Delsarte–Yudin and Cohn–Woo three-point bounds for 31 particles on the sphere S¹² with the long-range repulsion −√r

N = 31 classical particles lie on the unit sphere in ℝ¹³, and r is the chord between two. The energy E sums −√r over all 465 pairs, and E₀ is its minimum.

Bounds are rounded outwards (lower ones down, upper ones up). The percentages that pairs and triples leave or close come from the printed bounds, and shares of the slack are rounded so that they add up.

With t = x·y = 1 − r²/2, a pair has f(t) = −(2 − 2t)^(1/4). The zonal polynomials of S¹² are P₁ = t, P₂ = (13t² − 1)/12, P₃ = (5t³ − t)/4, P₄ = (85t⁴ − 30t² + 1)/56, … By the addition theorem, each structure factor S_k = 1 + (2/31) Σ_pairs P_k(t) is a sum of squares. For h = Σ c_k P_k,
E = 480.5 c₀ − 15.5 h(1) + Σ_pairs (f − h) + 15.5 Σ_(k≥1) c_k S_k,
so E₀ ≥ 480.5 c₀ − 15.5 h(1) if h ≤ f and c₁, c₂, … ≥ 0.

Where should h touch f? The uniform moments are ⟨t^j⟩ = 0, 1/13, 0, 1/65, … If S₁ to S_m vanished, a particle's 30 partners would have Σ t^j = 31⟨t^j⟩ − 1 = −1, 18/13, −1, −34/65, … up to j = m. Rule m, the Gauss or Radau quadrature for these sums, puts w partners at each root t of a polynomial. As f's derivatives are nonnegative, its Hermite interpolant there is an h ≤ f. Each has c_k ≥ 0, and proves E₀ ≥ 15.5 Σ w f. The last column is the rule's own 1 + Σ w P_(m+1)(t), which no real configuration can make negative. All entries are calculated from the unrounded t and w.
m | polynomial | t (w) | f(t) | lower bound | S_(m+1)
1 | 30t + 1 | −1/30 (30) | −1.199 | −557.54 | −1.5
2 | (t + 1)(377t − 5) | −1 (1.38), 0.013 (28.62) | −1.414, −1.185 | −556.035 | −0.47
3 | 221t² + 156t − 5 | −0.737 (2.5), 0.031 (27.5) | −1.365, −1.180 | −555.8732 | 1.9
At m = 4, the rule has a root outside (−1, 1). Rule 3 has S₅ = 0.88, S₆ = 0.91, S₇ = 0.98, S₈ = 1.0, S₉ = 1.0, and nothing negative up to k = 16, so by duality those degrees add nothing.

For an explicit h of degree 3, round the nodes to −0.7, −0.7, 0, 0 (doubled where h is tangent). Calculated unrounded and shown to 6 decimals, f's divided differences are
order 0: −1.357906, −1.357906, −1.189207, −1.189207
order 1: 0.199692, 0.240999, 0.297302
order 2: 0.059009, 0.080433
order 3: 0.030606
h = −1.357906 + 0.199692(t + 0.7) + 0.059009(t + 0.7)² + 0.030606(t + 0.7)²t
= −1.189207 + 0.297302t + 0.101857t² + 0.030606t³
= −1.181372 + 0.303423 P₁ + 0.094022 P₂ + 0.024485 P₃.
Here f − h = (t + 0.7)²t² f⁽⁴⁾(ξ)/24 ≥ 0, h(1) = −0.759442 and E₀ ≥ −555.878.

Could real particles follow rule 3? Call its shells A, B. The polynomials ℓ_a = Σ ℓ_ak P_k that are 1 on shell a and 0 on the others are 0.04 − 1.3033 P₁, 0.96 + 1.3033 P₁. Sums of their products would be uniform averages, so a pair in shell c, at t, would carry 31 Σ ℓ_ak ℓ_bk P_k(t)/n_k − ℓ_a(1)δ_bc − ℓ_b(1)δ_ac triangles with the other sides a and b, where n_k = 1, 13 counts harmonics. The table uses the unrounded t and ℓ.
ab on c | Gram determinant | count
AA on A | −1.427 | −0.407
AB on A | −0.053 | 1.911
BB on A | 0.454 | 25.585
AA on B | −0.053 | 0.174
AB on B | 0.454 | 2.33
BB on B | 0.997 | 24.166
The count is negative for AA on A. The count is positive, although a negative determinant forbids the triangle, for AB on A and AA on B. About one particle, each of its B partners would see others at azimuthal cosines −0.738 (×2.33), 0.03 (×24.166), so (from the unrounded values) their structure factors on S¹¹ would start 0, 0, 0.08, 1.88, 0.91, 0.87.

For three distinct particles x, y, z let u = x·y, v = x·z, p = y·z − uv and q = (1 − u²)(1 − v²). The zonal polynomials of the azimuths about x become Q₀ = 1, Q₁ = p, Q₂ = (12p² − q)/11, Q₃ = (14p³ − 3pq)/11, Q₄ = (224p⁴ − 84p²q + 3q²)/143, Q₅ = (288p⁵ − 160p³q + 15pq²)/143, … Averaged over triples, M_k[i, j] = 29⟨u^i v^j Q_k⟩ + ⟨u^(i+j) (1 − u²)^k⟩ is positive semidefinite, by the same addition theorem, and the Gram determinant requires q ≥ p². A semidefinite program adds this up to total degree D, and interval arithmetic verifies its bound.
D | moments | nearest shells t (w) with w > 0.06, uncertified | lower bound | seconds
6 | 22 | −1 (0.4), −0.66 (2.2), 0.02 (25.3), 0.14 (2.2) | −555.8583 | 0.1
8 | 40 | −0.84 (1.6), −0.08 (10.8), 0.07 (17.4), 0.44 (0.1) | −555.8195 | 0.4
10 | 66 | −1 (0.4), −0.8 (1.2), −0.31 (0.5), −0.01 (23.3), 0.19 (4.6) | −555.8128 | 1.9
12 | 101 | …, −0.96 (0.1), −0.8 (1.4), −0.06 (4.5), 0.01 (22.2), 0.3 (1.6) | −555.8097 | 0.9
14 | 146 | −1 (0.2), −0.81 (1.5), 0 (26.7), 0.31 (1.6) | −555.8096 | 7.8
16 | 203 | −1 (0.2), −0.81 (1.5), 0 (26.7), 0.31 (1.6) | no gain | 26

The best of 1000 numerical descents has, numerically, 4 kinds of site (16 + 6 + 5 + 4), with t from −1 to 0.309. Its verified energy gives −555.8096 ≤ E₀ ≤ −555.7993. Random positions average −548.596, so the correlation energy (the amount that the upper bound saves) is 7.203. Pairs alone leave 1.0% of the correlation energy. Triples close 20.2% of that at D = 6, 72.7% at D = 8, 81.7% at D = 10, 85.9% at D = 12, 86.1% at D = 14 and 86.1% at D = 16, leaving 0.14%.

At D = 8 the gain over pairs (uncertified) falls to 65% without M₀, 22% without M₁ and 52% without M₂. It stays above 95% without any one of q ≥ p², M₃ and M₄. At D = 14, S₁ to S₅ are 0, 0.0022, 0, 2.2, 0.46 in the relaxed optimum (where 0 means under 10⁻⁴) and 0, 0.0011, 0, 2.3, 0.097 in the trial. On the trial, the certificate's slack comes from penalized triangles (46%), M₃ (28%), M₂ (14%), M₀ (11%) and smaller terms (1%). No pair's slack can exceed the gap, so interval bounds on it show that a ground state has every r ≥ 0.31.